Bazley's bounds for two electrons on a ring, with truncated Coulomb repulsion

Two spin-polarized electrons on a ring have H = ½(p₁² + p₂²) + V, with V = 2/(1 + r) along the chord r, for unit radius. E is the lowest level with total angular momentum 0.

Bounds are rounded outwards (lower ones down, upper ones up). Gaps come from the printed numbers.

Write the state as f(r) times the free state with momenta −1 and 1. On f, H = 1 + K + V, and means ⟨…⟩ have the weight r²(4 − r²)^(1/2) on [0, 2]. Here Krᵏ = ¼k(k + 4) rᵏ − k(k + 1) rᵏ⁻², so Kr² = −6 + 3r² and Kr⁴ = −20r² + 8r⁴. ⟨Krᵏ⟩ = 0 and ⟨r⟩ = μ = (64/15)/π ≈ 1.358122 give ⟨r²⟩ = 2, ⟨r³⟩ = (16/7)μ, ⟨r⁴⟩ = 5, ⟨r⁵⟩ = (128/21)μ, ⟨r⁶⟩ = 14, ⟨r⁷⟩ = (4096/231)μ, ⟨r⁸⟩ = 42 and ⟨r⁹⟩ = (163840/3003)μ.

K has eigenfunctions f₀ = 1, f₁ = 1 − (1/2)r² and f₂ = 1 − (4/3)r² + (1/3)r⁴, at 0, 3 and 8, and ⟨f₁²⟩ = ⟨1 − r² + (1/4)r⁴⟩ = 1 − 2 + 5/4 = 1/4 and ⟨f₂²⟩ = ⟨1 − (8/3)r² + (22/9)r⁴ − (8/9)r⁶ + (1/9)r⁸⟩ = 1 − 16/3 + 110/9 − 112/9 + 14/3 = 1/9. If P projects on the first n, Schwarz's inequality gives Bazley's V ≥ P(PV⁻¹P)⁻¹P. K plus this smaller operator is an n × n matrix with all other levels untouched, so its levels are lower bounds. V⁻¹ = (1 + r)/2 needs
⟨f₀|1 + r|f₀⟩ = ⟨1 + r⟩ = 1 + μ
⟨f₀|1 + r|f₁⟩ = ⟨1 + r − (1/2)r² − (1/2)r³⟩ = 1 + μ − 1 − (8/7)μ = −(1/7)μ
⟨f₁|1 + r|f₁⟩ = ⟨1 + r − r² − r³ + (1/4)r⁴ + (1/4)r⁵⟩ = 1/4 + (5/21)μ
⟨f₀|1 + r|f₂⟩ = ⟨1 + r − (4/3)r² − (4/3)r³ + (1/3)r⁴ + (1/3)r⁵⟩ = −(1/63)μ
⟨f₁|1 + r|f₂⟩ = ⟨1 + r − (11/6)r² − (11/6)r³ + r⁴ + r⁵ − (1/6)r⁶ − (1/6)r⁷⟩ = −(5/99)μ
⟨f₂|1 + r|f₂⟩ = ⟨1 + r − (8/3)r² − (8/3)r³ + (22/9)r⁴ + (22/9)r⁵ − (8/9)r⁶ − (8/9)r⁷ + (1/9)r⁸ + (1/9)r⁹⟩ = 1/9 + (15/143)μ.
Normalized, V⁻¹ ≈ [[1.179, −0.1940, −0.03234], [−0.1940, 1.147, −0.2058], [−0.03234, −0.2058, 1.141]], which is inverted before rounding.
n = 1 gives the level 2/(1 + μ) ≈ 0.848 < 3, so E − 1 ≥ 0.848.
For n = 2, inverting and adding K gives [[0.8724, 0.1476], [0.1476, 3.8970]], with lowest eigenvalue 2.3847 − √(1.5123² + 0.1476²) ≈ 0.865 < 8, so E − 1 ≥ 0.865.
For n = 3, inverting and adding K gives [[0.8755, 0.1577, 0.0532], [0.1577, 3.9296, 0.1721], [0.0532, 0.1721, 8.9089]], with lowest eigenvalue 0.867 < 15, so E − 1 ≥ 0.867.

Rayleigh–Ritz in the same functions gives upper bounds. Here are the bounds on E − 1, with gaps relative to V's shift of this level, about 0.868.
n | lower | upper | gap
1 | 0.848 | 0.877 | 3.3%
2 | 0.8652 | 0.8682 | 0.35%
4 | 0.86761 | 0.86785 | 0.028%
8 | 0.867822 | 0.867835 | 0.0015%
16 | 0.86783396 | 0.86783443 | 5.4×10⁻⁵%
32 | 0.867834409 | 0.867834425 | 1.8×10⁻⁶%
Inner projections and Rayleigh–Ritz on 8 powers of r, odd ones included (30 ms), give 0.8678344231 ≤ E − 1 ≤ 0.8678344247. Altogether 1.8678344231 ≤ E ≤ 1.8678344247.